Ground-state energy of a 1:1 mixture of vortices with Z = 1 and 13 in 2 dimensions

Classical vortices of the species P and Q, with charges Z = 1 and 13, fill a plane in the proportions 1:1. The pair energy is −Z_i Z_j ln r. A rigid background of charge density −1 neutralizes them, so a formula unit takes the area 14. Bound E₀, the infimum of the energy per formula unit PQ over all periodic arrangements, with any cell.

Bounds are rounded outwards (lower ones down, upper ones up). Gaps and other differences come from the printed bounds.

Spread each charge over a disc of radius a. That can only lower the repulsions, and the smeared system's field energy is nonnegative. Undoing the self-energy and the change in the background's attraction leaves (Z²/2)(ln a − 1/4) − πZa²/4 per particle (Onsager, Lieb and Narnhofer). With one radius for all, the best area is ΣZ²/ΣZ = 170/14, so a = 1.966 and E₀ ≥ −6.29 (bounds use the unrounded a). It's better to let each cover just the background that it neutralizes, which gives Z²(½ ln a − 3/8):
species | a | bound per particle | number
P | 0.56419 | −0.66119 | 1
Q | 2.0342 | −3.37073 | 1
The sum is E₀ ≥ −4.0320.

Neutral crystals can coexist as thick slabs, and their energies add. The table gives Ewald energies per particle. It has the pure crystals and the best compounds tried (overall or for this composition), whose free parameters are tuned within a range.
formula | structure type | if unmixed | change | value, at most
P | triangular | – | – | −0.66055
Q | triangular | – | – | −3.26531
PQ | checkerboard | −1.96293 | 0.093 | −1.87040
PQ | honeycomb | −1.96293 | 0.11 | −1.85276
PQ | alternating rows (b/a = 1.3) | −1.96293 | 0.88 | −1.08145
P₂Q | centred honeycomb | −1.52880 | −0.0052 | −1.53400
P₂Q | double rows (b/a = 2) | −1.52880 | 0.012 | −1.51669
P₄Q | squares in squares | −1.18150 | −0.0054 | −1.18686
P₆Q | triangles in triangles | −1.03266 | −0.00063 | −1.03329
The lowest combination with the right composition is (1/2) Q + (1/2) P₂Q, with E ≤ −3.9336. Here P₂Q is p6mm with a = 4.162, Q at (0, 0), P at (1/3, 2/3). This state is 0.0984 above the better smearing bound. Overlaps account (from unrounded values) for 9.1% (P–Q) and 6.8% (Q–Q), and field energy for the rest.

More generally, replace each pair energy by a smooth h_ij(r) that is no larger. If the matrix of Fourier transforms ĥ_ij(k) is positive semidefinite, the sum of h over all pairs and self-pairs is a sum of squares over k, so keeping k = 0 alone gives E₀ ≥ [Σ n_i n_j ∫(h_ij − v_ij)/14 − Σ n_i h_ii(0)]/2, where n = 1, 1 and v_ij is the true pair energy. A semidefinite program takes h_ij as a Gaussian-smoothed pair energy plus a polynomial in r² times a Gaussian, and interval arithmetic verifies it. Its dual is the relaxed optimum, a set of neighbour shells (uncertified, and counted only above 0.02 neighbours) that no crystal need have. The uniform discs aren't among these functions, which is why a low degree can do worse. The table has the nearest shell of each kind of pair. Gaps are relative to ΣZ² = 170, the coupling of a formula unit.
method | P around P | Q around P | Q around Q | lower bound | gap | seconds (per Gaussian width)
one radius | – | – | – | −6.29 | 1.4% | –
own radii | – | – | – | −4.0320 | 0.058% | –
degree 3 | 4.49 at 1.34 | 3.13 at 2.70 | 7.1 at 4.07 | −4.449 | 0.30% | 0.2
degree 7 | 1.66 at 1.09 | 2.97 at 2.55 | 5.58 at 3.94 | −4.0286 | 0.056% | 0.3
degree 15 | 0.66 at 1.04 | 3.18 at 2.50 | 5.49 at 3.95 | −4.0086 | 0.044% | 0.7
degree 25 | 0.64 at 1.04 | 3.18 at 2.50 | 5.49 at 3.95 | −4.0074 | 0.043% | 1.4
So −4.0074 ≤ E₀ ≤ −3.9336. For comparison, Q has 6 Q around Q at 3.87; P₂Q has 3 P around P at 2.40, 3 Q around P at 2.40 and 6 Q around Q at 4.16.

Do the species mix? For one species with Z = 1 at density 1, the same method proves an energy ε of at least −0.6605588 per particle. By scaling, a fully separated state, whatever its crystals, has E ≥ Σ n Z²(ε + ¼ ln Z) ≥ −3.9259, and the pure crystals above give E ≤ −3.9258. The combination above is lower, so mixing saves between 0.0077 and 0.0816 per formula unit.